BN¹¹⁺ at a bond length of 0.15: bounding the mean of (2z² − x² − y²)/2 from both sides by a moment bootstrap

An electron moves around two fixed nuclei on the z axis: A, of charge 7, at z = −0.075, and B, of charge 5, at z = 0.075. Its distances are a from A and b from B. E is the ground-state energy. In atomic units, without the constant Coulomb energy between A and B,
  H = −∇²/2 + V, with V = −7/a − 5/b.
Take it as known from a trial state that E ≤ −54.5674. The trial state's other means are not bounds, however. The task is to bound the mean of (2z² − x² − y²)/2 in the exact state, without a basis set.

Use the prolate spheroidal coordinates λ = 20(a + b)/3 and μ = 20(a − b)/3, and let p = λ² − μ², so that λ ≥ 1, −1 ≤ μ ≤ 1 and V = 80μ/(3p) − 160λ/p. The lowest state is unique and has no nodes, so it is a function of λ and μ. With Δ = ∇²,
  |∇λ|² = 1600(λ² − 1)/(9p), |∇μ|² = 1600(1 − μ²)/(9p), ∇λ·∇μ = 0, Δλ = 3200λ/(9p), Δμ = −3200μ/(9p).
The quantity to bound is the mean of O = 9/3200 − 9λ²/3200 − 9μ²/3200 + 27λ²μ²/3200. In the trial state, which comes from a large variational calculation, this mean is about 0.00234 (computed).

Let ψ be the lowest state, ⟨X⟩ the mean of X with weight |ψ|², and g = ∇ ln ψ. For any function f, ⟨f(H − E)⟩ = 0, which after integrating by parts reads
  ⟨f|g|²/2 + f(V − E) − Δf/4⟩ = 0.
For any vector field Y, integrating by parts gives
  ⟨Y·g + div Y/2⟩ = 0,
where div(h∇v) = ∇h·∇v + hΔv. Here Y and ∇f must stay bounded near the charges, have no jumps, and grow at most like a power, so that no boundary term is left. The bootstrap keeps a few of these identities, forgets that they come from a wave function, and allows any probability distribution of the configuration and of g that satisfies them. The bound is the most extreme mean of any allowed distribution. An identity that this distribution already satisfies can't improve it alone. One that it violates may not either, if other distributions tie with it. To prove a bound, add the identities with multipliers, so that f and Y become sums. Completing the square in g gives
  ⟨f(V − E) − Δf/4 + div Y/2 − |Y|²/(2f)⟩ ≤ 0, provided that f ≥ 0.
As f ≥ 0, this stays true with E raised to −54.5674. Call the function in these brackets U. Then if O + U ≥ C everywhere, ⟨O⟩ ≥ C, and if O − U ≤ C everywhere, ⟨O⟩ ≤ C. “Proved” means that this was verified rigorously for all configurations by Bernstein subdivision. Proved bounds are rounded outwards. Limits are for ε → 0⁺, and a vanishing probability can still add to a mean that is large there. The distributions are rounded, so they meet even the kept identities only to within about 3% of their terms.

Each round scans a list of 26 simple identities for single additions, taking each f with its matching Y. It also looks for groups, by adding all the identities up to some degree and, if they gain, dropping the least useful in turn. It sets aside additions that gain too little, are numerically doubtful, or would bring more than 6 new identities or 14 in all. Of the rest it keeps the one with the largest estimate of ln(old gap/new gap)/(n + 1), even if another has a better bound. Here n is the number of identities added, and the gap is to the trial state's mean of O. Any other additions shown are picked afterwards, and only if their bounds are worse and don't nearly tie. The tests on the distributions also come afterwards, and play no part in the choice.

First the lower bound. Start with (1) and (2):
  (1) f = 1: ⟨|g|²⟩/2 + 80⟨μ/p⟩/3 − 160⟨λ/p⟩ − E = 0.
  (2) Y = ∇λ: ⟨∇λ·g⟩ + 1600⟨λ/p⟩/9 = 0.
No bound is found with these alone, so the search first adds (3) and (4):
  (3) f = λ²: ⟨λ²|g|²⟩/2 + 800⟨1/p⟩/9 − 800⟨λ²/p⟩/3 − 160⟨λ³/p⟩ + 80⟨λ²μ/p⟩/3 − E⟨λ²⟩ = 0.
  (4) Y = λ²∇λ: ⟨λ²∇λ·g⟩ + 3200⟨λ³/p⟩/9 − 1600⟨λ/p⟩/9 = 0.
With f = 0.00004 + 0.000084λ² and Y = (0.0002 + 0.00004λ²)∇λ, ⟨O⟩ ≥ −0.024 is proved.

Round 1. Some of the candidate identities:
  (5) f = λ: ⟨λ|g|²⟩/2 − 800⟨λ/p⟩/9 − 160⟨λ²/p⟩ + 80⟨λμ/p⟩/3 − E⟨λ⟩ = 0.
  (6) Y = λ∇λ: ⟨λ∇λ·g⟩ + 800⟨λ²/p⟩/3 − 800⟨1/p⟩/9 = 0.
  (7) Y = μ∇μ: ⟨μ∇μ·g⟩ + 800⟨1/p⟩/9 − 800⟨μ²/p⟩/3 = 0.
  (8) Y = λμ²∇λ: ⟨λμ²∇λ·g⟩ + 800⟨λ²μ²/p⟩/3 − 800⟨μ²/p⟩/9 = 0.
  (9) Y = λ∇μ: ⟨λ∇μ·g⟩ − 1600⟨λμ/p⟩/9 = 0.
Adding identities to those kept so far would give (computed):
  (5) and (6): ⟨O⟩ ≥ −0.0180
  (7): ⟨O⟩ ≥ −0.0182
  (6): no gain (meaning under about 1% of what is left to gain)
  (8): ⟨O⟩ ≥ −0.0149
  (9): ⟨O⟩ ≥ −0.0202
Keep (8). With f = 0.000514 + 0.000083λ² and Y = (0.0004 + 0.00004λ² + 0.00027λμ²)∇λ, ⟨O⟩ ≥ −0.0155 is proved.
The allowed distribution with the smallest ⟨O⟩ is about this one (computed), which no wave function has:
  probability 0.935 at λ = 2.1, μ = −0.1 (0.15 from A), with g = −0.661∇λ
  probability 0.065 at λ = 2.2, μ = −1 (on the axis, 0.090 from A), with g = −1.3∇λ
  probability 2.8ε² at λ = 1/ε + 1, μ = 0 (far away, in the midplane), with g = −0.482∇λ
  probability 0.14ε at λ = 1, μ = ε − 1 (at A), with g = −1.19∇λ

Round 2. Some of the candidate identities, tested on this distribution with E = −54.5674:
  (10) Y = ∇μ: ⟨∇μ·g⟩ − 1600⟨μ/p⟩/9 = 0.
    Here the left side is 0 + 19.2 ≈ 19.2.
  (7) as above.
    Here the left side is 0 + 26.6 − 23.7 ≈ 2.9.
  (6) as above.
    Here the left side is −212 + 290 − 27 ≈ 51.
  (11) f = μ: ⟨μ|g|²⟩/2 + 800⟨μ/p⟩/9 − 160⟨λμ/p⟩ + 80⟨μ²/p⟩/3 − E⟨μ⟩ = 0.
    Here the left side is −12.6 − 9.6 + 24.3 + 2.4 − 8.6 ≈ −4.1.
  (12) Y = μ∇λ: ⟨μ∇λ·g⟩ + 1600⟨λμ/p⟩/9 = 0.
    Here the left side is 23.5 − 27.0 ≈ −3.5.
Adding identities to those kept so far would give (computed):
  (6), (7) and (10): ⟨O⟩ ≥ −0.0071
  (11) and (12): ⟨O⟩ ≥ −0.0133
  (10): ⟨O⟩ ≥ −0.0124
Keep (6), (7) and (10). Leaving one of them out would give, for example (computed):
  (7) and (10) alone: ⟨O⟩ ≥ −0.0116
  (6) and (10) alone: ⟨O⟩ ≥ −0.0102
With f = 0.00645 + 0.000127λ² and Y = (0.0044 + 0.00023λ + 0.00006λ² + 0.00037λμ²)∇λ + (0.001 − 0.001μ)∇μ, ⟨O⟩ ≥ −0.0074 is proved.
The allowed distribution with the smallest ⟨O⟩ is left out, because once rounded it would make an addition that gains look useless.

Round 3. Some of the candidate identities:
  (13) Y = μ²∇μ: ⟨μ²∇μ·g⟩ + 1600⟨μ/p⟩/9 − 3200⟨μ³/p⟩/9 = 0.
Adding identities to those kept so far would give (computed):
  (12): ⟨O⟩ ≥ −0.0067
  (11) and (12): ⟨O⟩ ≥ −0.0049
  (5): ⟨O⟩ ≥ −0.0068
  (13): ⟨O⟩ ≥ −0.0045
Keep (13). With f = 0.01993 + 0.000113λ² and Y = (0.01365 + 0.0006λ + 0.000005λ² + 0.00042λμ²)∇λ + (0.0033 − 0.0035μ − 0.0003μ²)∇μ, ⟨O⟩ ≥ −0.0048 is proved.

Round 4. Some of the candidate identities:
  (14) f = λμ²: ⟨λμ²|g|²⟩/2 − 800⟨λ/p⟩/9 + 1600⟨λμ²/p⟩/9 − 160⟨λ²μ²/p⟩ + 80⟨λμ³/p⟩/3 − E⟨λμ²⟩ = 0.
Adding identities to those kept so far would give (computed):
  (5): ⟨O⟩ ≥ −0.0042
  (14): ⟨O⟩ ≥ −0.0024
  (12): ⟨O⟩ ≥ −0.0042
Keep (14). With f = 0.008453 + 0.000059λ² − 0.0002λμ² and Y = (0.00574 + 0.00023λ − 0.000003λ² + 0.0002λμ²)∇λ + (0.00138 − 0.0015μ − 0.00015μ²)∇μ, ⟨O⟩ ≥ −0.0026 is proved.

Now the upper bound. Start with (1) and (2).
No bound is found with these alone, so the search first adds (15) and (16):
  (15) f = λ³: ⟨λ³|g|²⟩/2 + 800⟨λ/p⟩/3 − 1600⟨λ³/p⟩/3 − 160⟨λ⁴/p⟩ + 80⟨λ³μ/p⟩/3 − E⟨λ³⟩ = 0.
  (16) Y = λ³∇λ: ⟨λ³∇λ·g⟩ + 4000⟨λ⁴/p⟩/9 − 800⟨λ²/p⟩/3 = 0.
With f = 0.000052λ³ − 0.00004 and Y = (0.00006 + 0.00004λ³)∇λ, ⟨O⟩ ≤ 0.065 is proved.

Round 1. Some of the candidate identities:
  (17) Y = λ²μ∇μ: ⟨λ²μ∇μ·g⟩ + 800⟨λ²/p⟩/9 − 800⟨λ²μ²/p⟩/3 = 0.
Adding identities to those kept so far would give (computed):
  (10): no gain
  (17): ⟨O⟩ ≤ 0.026
  (6): ⟨O⟩ ≤ 0.055
Keep (17). With f = 0.0004 + 0.00003λ³ and Y = (0.0003 + 0.00002λ³)∇λ − 0.00023λ²μ∇μ, ⟨O⟩ ≤ 0.028 is proved.

Round 2. Some of the candidate identities:
  (18) Y = λμ∇μ: ⟨λμ∇μ·g⟩ + 800⟨λ/p⟩/9 − 800⟨λμ²/p⟩/3 = 0.
Adding identities to those kept so far would give (computed):
  (7): ⟨O⟩ ≤ 0.0255
  (5) and (6): ⟨O⟩ ≤ 0.0258
  (5), (7), (10), (13) and (18): ⟨O⟩ ≤ 0.0117
  (10): ⟨O⟩ ≤ 0.0240
  (12): ⟨O⟩ ≤ 0.0258
Keep (5), (7), (10), (13) and (18). Leaving one of them out would give, for example (computed):
  (5), (7), (10) and (18) alone: ⟨O⟩ ≤ 0.0141
  (5), (7), (10) and (13) alone: ⟨O⟩ ≤ 0.0223
With f = 0.010127 − 0.0004λ + 0.0000318λ³ and Y = (0.00678 + 0.00002λ³)∇λ + (0.0016 − 0.004μ + 0.0028λμ − 0.0002μ² − 0.001λ²μ)∇μ, ⟨O⟩ ≤ 0.0121 is proved.

Round 3. Some of the candidate identities:
  (19) Y = λ²∇μ: ⟨λ²∇μ·g⟩ − 1600⟨λ²μ/p⟩/9 = 0.
Adding identities to those kept so far would give (computed):
  (6): no gain
  (9): ⟨O⟩ ≤ 0.0114
  (19): ⟨O⟩ ≤ 0.0113
  (8): ⟨O⟩ ≤ 0.0083
  (11) and (12): ⟨O⟩ ≤ 0.0111
Keep (8). With f = 0.00778 − 0.0006λ + 0.000043λ³ and Y = (0.005 + 0.000033λ³ − 0.00037λμ²)∇λ + (0.0012 − 0.002μ + 0.0003λμ − 0.0002μ² − 0.000162λ²μ)∇μ, ⟨O⟩ ≤ 0.0086 is proved.
The allowed distribution with the largest ⟨O⟩ is about this one (computed), which no wave function has:
  probability 0.312 at λ = 3.27, μ = −0.3 (0.22 from A), with g = −0.826∇λ − 0.274∇μ
  probability 0.31 at λ = 1.6, μ = −0.7 (0.068 from A), with g = −0.693∇λ − 0.351∇μ
  probability 0.26 at λ = 1.56, μ = 0.62 (0.071 from B), with g = −0.7∇λ + 0.01∇μ
  probability 0.086 at λ = 5, μ = −1 (on the axis, 0.30 from A), with g = −0.716∇λ − 0.547∇μ
  probability 0.032 at λ = 1, μ = −0.03 (between A and B, 0.073 from A), with g = −0.697∇λ − 0.17∇μ

Round 4. Some of the candidate identities, tested on this distribution with E = −54.5674:
  (12) as above.
    Here the left side is 29.6 − 16.5 ≈ 13.1.
  (20) Y = μ²∇λ: ⟨μ²∇λ·g⟩ + 1600⟨λμ²/p⟩/9 = 0.
    Here the left side is −37.5 + 39.1 ≈ 1.6.
  (21) Y = λμ∇λ: ⟨λμ∇λ·g⟩ + 800⟨λ²μ/p⟩/3 − 800⟨μ/p⟩/9 = 0.
    Here the left side is 106 − 70 + 4 ≈ 40.
  (6) as above.
    Here the left side is −273 + 301 − 30 ≈ −2.
  (22) f = μ²: ⟨μ²|g|²⟩/2 − 800⟨1/p⟩/9 + 800⟨μ²/p⟩/3 − 160⟨λμ²/p⟩ + 80⟨μ³/p⟩/3 − E⟨μ²⟩ = 0.
    Here the left side is 13.8 − 30.4 + 34.2 − 35.2 − 0.7 + 20.0 ≈ 1.7.
Adding identities to those kept so far would give (computed):
  (12): ⟨O⟩ ≤ 0.0080
  (21): ⟨O⟩ ≤ 0.0080
  (6): no gain
  (20) and (22): ⟨O⟩ ≤ 0.0065
Keep (20) and (22). Leaving one of them out would give, for example (computed):
  (20) alone: ⟨O⟩ ≤ 0.0079
  (22) alone: ⟨O⟩ ≤ 0.0081
With f = 0.008518 − 0.00064λ + 0.0006μ² + 0.0000349λ³ and Y = (0.00533 + 0.001μ² + 0.000027λ³ − 0.00053λμ²)∇λ + (0.00131 − 0.0003μ − 0.0007λμ − 0.00008μ² − 0.00003λ²μ)∇μ, ⟨O⟩ ≤ 0.0067 is proved.

Together, −0.0026 ≤ ⟨O⟩ ≤ 0.0067.